Relaxation rate of a birth–death process with inflow

A count n = 0, 1, 2, … rises by one at rate b(n) = 16 (inflow) and falls by one at rate d(n) = 2n + 0.02n(n − 1)(n − 2) (decay + three-body loss). Bound the generator's gap Δ, with no cut-off on n.

Bounds are rounded outwards (lower ones down, upper ones up), and the constant B in Hardy's inequality is rounded up. Percentages come from the printed bounds.

For any observable f, the differences f(n+1) − f(n) decay under a tridiagonal matrix whose row n is −d(n), a(n) = b(n) + d(n+1), −b(n+1). Constants drop out, so its lowest level is Δ. A positive trial vector with successive ratios v(n) gives Chen's Barta-type bound Δ ≥ inf κ(n), κ = a(n) − d(n)/v(n−1) − b(n+1)v(n).
With v = 1, κ = 0.06n² − 0.06n + 2, and runs 2, 2, 2.12, 2.36, 2.72, 3.2, …. Its least value is at n = 0, so Δ ≥ 2.

From π(n+1)/π(n) = b(n)/d(n+1), the equilibrium π runs 0.00078, 0.0062, 0.025, 0.065, 0.123, 0.175, 0.195, 0.171, 0.121, 0.069, 0.032, 0.012, 0.0039, …, with median 6. Hardy's inequality gives Δ ≥ 1/(4B), where B is the largest product of a tail's probability and the resistance Σ1/(πb) between it and the median. From the unrounded π, the largest on each side are 0.220 × 0.866 for n ≤ 4 and 0.239 × 0.686 for n ≥ 8. So Δ ≥ 1/(4 × 0.191) ≥ 1.30.

To force κ ≥ x, take p(n) = b(n+1)v(n) from the pivots p(n) = a(n) − x − b(n)d(n)/p(n−1):
n | b | d | a | p at x = 3.68, rounded down | at 3.69, up
0 | 16 | 0 | 18 | 14.32 | 14.31
1 | 16 | 2 | 20 | 14.085 | 14.074
2 | 16 | 4 | 22.12 | 13.896 | 13.883
3 | 16 | 6.12 | 24.48 | 13.753 | 13.737
4 | 16 | 8.48 | 27.2 | 13.654 | 13.634
5 | 16 | 11.2 | 30.4 | 13.595 | 13.567
6 | 16 | 14.4 | 34.2 | 13.572 | 13.528
7 | 16 | 18.2 | 38.72 | 13.584 | 13.505
8 | 16 | 22.72 | 44.08 | 13.639 | 13.473
9 | 16 | 28.08 | 50.4 | 13.779 | 13.364
10 | 16 | 34.4 | 57.8 | 14.175 | 12.925
11 | 16 | 41.8 | 66.4 | 15.538 | 10.966
12 | 16 | 50.4 | 76.32 | 20.741 | −0.90638
13 | 16 | 60.32 | 87.68 | – | –
As p(12) ≥ b(13), continue with v = 1. Then κ(13 + j) − 3.68 ≥ 0.06j² + 1.5j + 7.68 ≥ 0, so Δ ≥ 3.68. The pivot −0.90638 shows that a finite block has a level at or below 3.69, so Δ ≤ 3.69.

The same two tests, with x optimized:
pivots kept | tail v | Δ ≥ | Δ ≤ | width over the best upper bound | seconds
2 | 1 | 1.99 | 13.3 | 307% | 0.04
5 | 1 | 2.51 | 6.89 | 119% | 0.04
7 | 1 | 3.09 | 5.00 | 52% | 0.04
9 | 1 | 3.52 | 4.07 | 15% | 0.04
11 | 1 | 3.665 | 3.748 | 2.3% | 0.04
14 | 1 | 3.68416 | 3.6854 | 0.034% | 0.04
16 | 1 | 3.68436 | 3.68440 | 0.0011% | 0.04

So 3.68436 ≤ Δ ≤ 3.68440, a width of 0.0011% of the upper bound. Hardy reaches 35% of that bound, and v = 1 reaches 54%. The test function n has ⟨b⟩/Var n ≈ 16.0/4.13, about 1.05 times that bound (uncertified).